Bounds on ground-state correlations in the spinless t–V model on a chain with triangles, four-rings and four sites per cell at n = 3/4

Spinless fermions move on an infinite one-dimensional lattice with sites A, B, C and D in each cell. Each cell's bonds, with the far end's cell offset in brackets, are of four types:
  α: A–C, A–D, B–C, B–D
  β: C–D
  γ: A–B(1)
  δ: C–C(1), D–D(1)
Coordination numbers are 3 for A and B, and 5 for C and D.

  H = Σ_bonds [−t T_ij + V n_i n_j],

with T_ij = c†_i c_j + h.c. and n_i = c†_i c_i. Here t = 1 and V = −1. There are n = 3/4 fermions per site, or 3 per cell, and e is the ground-state energy per site. What can be proved about ⟨n(C0) n(C1)⟩ and ⟨T(A0,B1)⟩ and about other local means, in any ground state averaged over the translations and point symmetries of H? Sites are named by position, so B1 is site B of cell 1.

Bounds and proved ranges are rounded outwards (lower ends down, upper ends up). Percentages and ratios come from the printed numbers.

The state's expectation values (moments) have the given density, and obey four more kinds of constraint. Minimizing and maximizing a mean over all symmetric moments that do so is a semidefinite program, whose dual certifies the range.

Positivity: ⟨O†O⟩ ≥ 0 for every O on one bond, and for all linear combinations of the following. Operators are taken from windows: those of radius 0 to 2, counted in bonds, around the sites C0 C1 hold 2, 10 and 18 sites. The largest supplies c_i. That of radius 1 supplies n_i; c†_i c_j; c_i c_j; ñ_i c_j; ñ_i c_l. Here a pair i, j is a bond; l is two bonds from i; ñ_i = n_i − ½. Adjoints are included. Positivity is also imposed for all O on the sites A0 C0 D0 B1 C1 D1. These involve 780 moments and give e ≥ −1.7190.

Energy: a ground state lies below every trial state. Uncorrelated sites, filled at random, have energy −1.125. A Hartree–Fock state with about equal densities on equivalent sites gives e ≤ −1.6921. Matrix-product states of bond dimension 16, 40 and 100 give e ≤ −1.6970, −1.7001 and −1.7007. So the moments' energy is held below −1.7007.

Stationarity: ⟨[H, O]⟩ = 0 for every number-conserving O. A search among O of low degree gave 20 independent equations with no new moments, raising the bound to −1.7187. An example follows.
O = c†_i c_j − h.c., with i = C1, j = A1, gives after merging equivalent terms
  −2⟨n(A1)⟩ + 2⟨n(C1)⟩ − ⟨T(A1,B1)⟩ − ⟨T(A1,C1)⟩ + ⟨T(C1,D1)⟩ − ⟨T(C0,A1)⟩ − ⟨n(A1) T(B1,C1)⟩ + ⟨n(B2) T(A1,C1)⟩ − ⟨n(C2) T(A1,C1)⟩ − ⟨n(C0) T(A1,C1)⟩ = 0.
From the best trial state's unrounded means these terms are about −1.37, 1.63, 0.32, −0.26, 0.07, 0.04, −0.21, 0.23, −0.24 and −0.21, which cancel to two decimals. Without stationarity, the moments found at the lowest and highest ⟨n(C0) n(C1)⟩ make it −0.22 and 0.23.

Stability: the state is a ground state of H − μN for some chemical potential μ, so ⟨O†[H − μN, O]⟩ ≥ 0. This is imposed for linear combinations of one-site operators from the window of radius 1. Since μ is unknown, they have to conserve N. For Hermitian O it is the sum rule ⟨[O, [H, O]]⟩ ≥ 0:
  O = n(C0) gives 2⟨T(A0,C0)⟩ + ⟨T(C0,D0)⟩ + 2⟨T(C0,C1)⟩ ≥ 0.

The table has the proved ranges as constraints are added, and then as some are weakened again.
constraints | ⟨n(C0) n(C1)⟩ | ⟨T(A0,B1)⟩ | seconds
single bonds and energy | 0.042 to 0.977 | −0.585 to 0.958 | <0.1
positivity and energy | 0.513 to 0.779 | 0.297 to 0.715 | 3
+ stationarity | 0.534 to 0.759 | 0.339 to 0.666 | 3
+ stability | 0.534 to 0.759 | 0.339 to 0.666 | 4
all four, with the mean-field ceiling −1.6921 | 0.508 to 0.787 | 0.287 to 0.697 | 3
no energy ceiling | 0.188 to 0.977 | −0.192 to 0.805 | 3
no energy ceiling and no stability | 0.097 to 0.977 | −0.826 to 0.805 | 3
For ⟨n(C0) n(C1)⟩, stationarity narrows the range by 15%. With no ceiling it is 3.5 times as wide, and there stability cuts 10% of the range. For ⟨T(A0,B1)⟩, stationarity narrows the range by 22%. With no ceiling it is 3.0 times as wide, and there stability cuts 39% of the range.

With all constraints, the proved ranges are these, beside uncertified values.
mean | bonds apart | proved range | best trial state | mean field
⟨n(C0)⟩ | 0 | 0.745 to 0.870 | 0.816 | 0.820
⟨n(A0)⟩ | 0 | 0.630 to 0.755 | 0.684 | 0.680
⟨T(A0,B1)⟩ | 1 | 0.339 to 0.666 | 0.562 | 0.584
⟨T(C0,D0)⟩ | 1 | −0.068 to 0.227 | 0.071 | 0.066
⟨T(A0,C0)⟩ | 1 | 0.202 to 0.301 | 0.261 | 0.263
⟨T(C0,C1)⟩ | 1 | 0.157 to 0.379 | 0.271 | 0.275
⟨T(C0,C2)⟩ | 2 | −0.242 to 0.062 | −0.145 | −0.156
⟨T(B0,C1)⟩ | 2 | −0.143 to 0.035 | −0.036 | −0.034
⟨T(A0,B0)⟩ | 2 | −0.465 to −0.040 | −0.322 | −0.329
⟨n(C0) n(C1)⟩ | 1 | 0.534 to 0.759 | 0.650 | 0.653
⟨n(A0) n(B1)⟩ | 1 | 0.297 to 0.549 | 0.395 | 0.377
⟨n(A0) n(C0)⟩ | 1 | 0.537 to 0.606 | 0.554 | 0.540
⟨n(C0) n(D0)⟩ | 1 | 0.555 to 0.764 | 0.670 | 0.671
⟨n(B0) n(C1)⟩ | 2 | 0.522 to 0.622 | 0.557 | 0.557
⟨n(A0) n(C1)⟩ | 2 | 0.528 to 0.598 | 0.546 | 0.548
⟨n(C0) n(C2)⟩ | 2 | 0.528 to 0.773 | 0.659 | 0.666

The ranges prove, for instance, ⟨T(A0,B1)⟩ > ⟨T(A0,C0)⟩ and ⟨n(C0) n(D0)⟩ > ⟨n(A0) n(B1)⟩. They exclude none of the mean-field values. The energy itself is known to 3.1% of the 0.5757 gained over the uncorrelated sites: −1.7187 ≤ e ≤ −1.7007.